A ring of 23 squares around 2/5 of a flux quantum

· · A B · ·
· C D E F G
H I J ○ K ·
L M N O P ·
Q R S T U ·
· · V W · ·

A flux f = 2/5 threads the hole ○, and the lettered unit squares are field-free, with Neumann walls. Bound the lowest eigenvalue λ₁ of the continuum magnetic Laplacian.

Bounds, including those on the difference between two levels, are rounded outwards (lower ones down, upper ones up). Gaps and that difference come from the printed bounds.

For an upper bound, let ψ have constant modulus, and let its phase change only across the strips from the hole to the outside: K of length 1; BE of length 2; HIJ and OTW of length 3. They add like resistors, to Σ1/length = 13/6, so λ₁ ≤ (4π/5)²/(23×13/6) ≤ 0.127.

From below, split ψ into its means on the squares and a remainder, which costs at least π². That gives 1/λ₁ ≤ 1/a + 1/π², where a is the lowest level of the squares' graph Laplacian, with the phase 4π/5 on NO, ST and VW. Less 0.0362, that matrix has these Gaussian pivots:

square | neighbours | diagonal | pivot
A | B D | 1.9638 | 1.964
B | A E | 1.9638 | 1.455
C | D I | 1.9638 | 1.964
D | A C E J | 3.9638 | 2.767
E | B D F | 2.9638 | 1.618
F | E G K | 2.9638 | 2.346
G | F | 0.9638 | 0.537
H | I L | 1.9638 | 1.964
I | C H J M | 3.9638 | 2.795
J | D I N | 2.9638 | 1.786
K | F P | 1.9638 | 1.149
L | H M Q | 2.9638 | 2.328
M | I L N R | 3.9638 | 2.804
N | J M O S | 3.9638 | 2.723
O | N P T | 2.9638 | 2.597
P | K O U | 2.9638 | 1.730
Q | L R | 1.9638 | 1.388
R | M Q S | 2.9638 | 1.370
S | N R T V | 3.9638 | 2.246
T | O S U W | 3.9638 | 2.781
U | P T | 1.9638 | 0.836
V | S W | 1.9638 | 1.318
W | T V | 1.9638 | 0.0016

All 23 are positive, so a > 0.0362 and λ₁ ≥ 0.0360. On Crouzeix–Raviart triangles of diameter h:

h | edges | Liu's bound | linear Ritz | gap/Ritz | time
1 | 152 | 0.0403 | 0.0529 | 24% | 20 ms
1/2 | 580 | 0.0435 | 0.0486 | 10% | 30 ms
1/4 | 2264 | 0.0449 | 0.0470 | 4.5% | 60 ms
1/8 | 8944 | 0.04554 | 0.04635 | 1.7% | 0.4 s

Given Liu's bound on a higher level, Lehmann–Goerisch with quartic elements encloses two.

f | graph bound | given | λ₁ | λ₂ | strips' bound
1/10 | 0.00274 | λ₃ ≥ 0.391 | 0.003481 to 0.003482 | 0.2616 to 0.2617 | 6π²/7475 ≤ 0.00793
1/5 | 0.0106 | λ₃ ≥ 0.426 | 0.01357 to 0.01358 | 0.2271 to 0.2272 | 24π²/7475 ≤ 0.0317
3/10 | 0.0228 | λ₃ ≥ 0.463 | 0.02894 to 0.02895 | 0.1909 to 0.1910 | 54π²/7475 ≤ 0.0713
2/5 | 0.0360 | λ₃ ≥ 0.496 | 0.04593 to 0.04595 | 0.1606 to 0.1607 | 96π²/7475 ≤ 0.127
9/20 | 0.0410 | λ₃ ≥ 0.507 | 0.05229 to 0.05230 | 0.1508 to 0.1509 | 243π²/14950 ≤ 0.161
1/2 | 0.0429 | λ₃ ≥ 0.511 | 0.05476 to 0.05477 | 0.1472 to 0.1473 | 6π²/299 ≤ 0.199

At f = 1/2 they avoid crossing by 0.0924 to 0.0926, and the lower quartic state has these probabilities, in percent and uncertified:

  ·   · 2.9 2.1   ·   ·
  · 4.8 3.5 1.5 0.2 0.1
6.6 5.8 4.8   ○ 0.4   ·
7.1 6.5 5.5 4.1 2.5   ·
7.3 6.9 6.1 5.1 4.0   ·
  ·   · 6.3 5.9   ·   ·